A Delsarte–Yudin test of orthogonal simplices with 2, 2, 2 and 4 vertices as a ground state of 1/r² on S⁵

N = 10 classical particles lie on the unit sphere in ℝ⁶, and r is the chord between two. The energy E sums 1/r² over all 45 pairs, and E₀ is its minimum. The candidate is the vertices of regular simplices of 2, 2, 2 and 4 points, centred at 0 in mutually orthogonal subspaces.

Bounds are rounded outwards (lower ones down, upper ones up) after allowing for numerical error, which can move even a round value. Unlike other decimals, differences from a bound (also as percentages) use its printed value.

The simplices contain 3 pairs with inner product −1 and 6 pairs with inner product −1/3, and the other 36 pairs are orthogonal.

With t = x·y = 1 − r²/2, a pair has f(t) = 1/(2 − 2t). The zonal polynomials of S⁵ are P₁ = t, P₂ = (6t² − 1)/5, P₃ = (8t³ − 3t)/5, P₄ = (80t⁴ − 48t² + 3)/35, … Decimals are calculated from unrounded values, and then rounded.
t | partners n (mean) | f | P₂ | P₃ | P₄
−1 | 3/5 | 1/4 | 1 | −1 | 1
−1/3 | 6/5 | 3/8 | −1/15 | 19/135 | −109/2835
0 | 36/5 | 1/2 | −1/5 | 0 | 3/35
So E/N = ½ Σ n f = 21/10. The candidate's structure factors S_k = 1 + Σ n P_k are S₁ = 0, S₂ = 2/25, S₃ = 128/225, S₄ = 10258/4725, so it's a 1-design. Any configuration's S_k are sums of squares, and for h = Σ c_k P_k,
2E/N = 10c₀ − h(1) + Σ n (f − h) + Σ_(k≥1) c_k S_k.
A bound needs h ≤ f and c₁, c₂, … ≥ 0.

Interpolating f at its own −1, −1/3, −1/3, 0, 0 gives Newton coefficients 1/4, 3/16, 9/64, 9/64, 9/64, and h = 1811/3072 + (41/64) P₁ + (91/192) P₂ + (15/64) P₃ + (63/1024) P₄. It proves E₀/N ≥ 1.9475, and misses the candidate by (c₂S₂ + c₃S₃ + c₄S₄)/2 ≈ 0.15.

In an ideal 2-design, the 9 partners would have Σt = −1, Σt² = 2/3. Radau quadrature puts them at −1 and the root of 24t + 1, with weights 0.65, 8.35. The divided differences of f at −1, −1/24, −1/24 are
order 0: 1/4, 12/25, 12/25
order 1: 6/25, 288/625
order 2: 144/625
Newton's products expand as
t + 1 = 1 + P₁
(t + 1)(t + 1/24) = 5/24 + (25/24) P₁ + (5/6) P₂
So h = 269/500 + (12/25) P₁ + (24/125) P₂. The slack f − h = (144/625)(t + 1)(t + 1/24)²/(1 − t) is nonnegative on [−1, 1). Hence E₀/N ≥ (10c₀ − h(1))/2 = (10 × 269/500 − 121/100)/2, and
2.0850 ≤ E₀/N ≤ 2.1000.

These bounds differ by 0.0150, which is 1.7% of the 0.900 saved over random positions. Of the slack, 39.2% comes from t = −1/3, 9.6% from t = 0 and 51.2% from S₂. The best of 100 numerical descents has the candidate's energy, to 0.01% of the gap, so its optimality is left open here.

Lower degrees give 2.024 (degree 1, contacts at −0.111).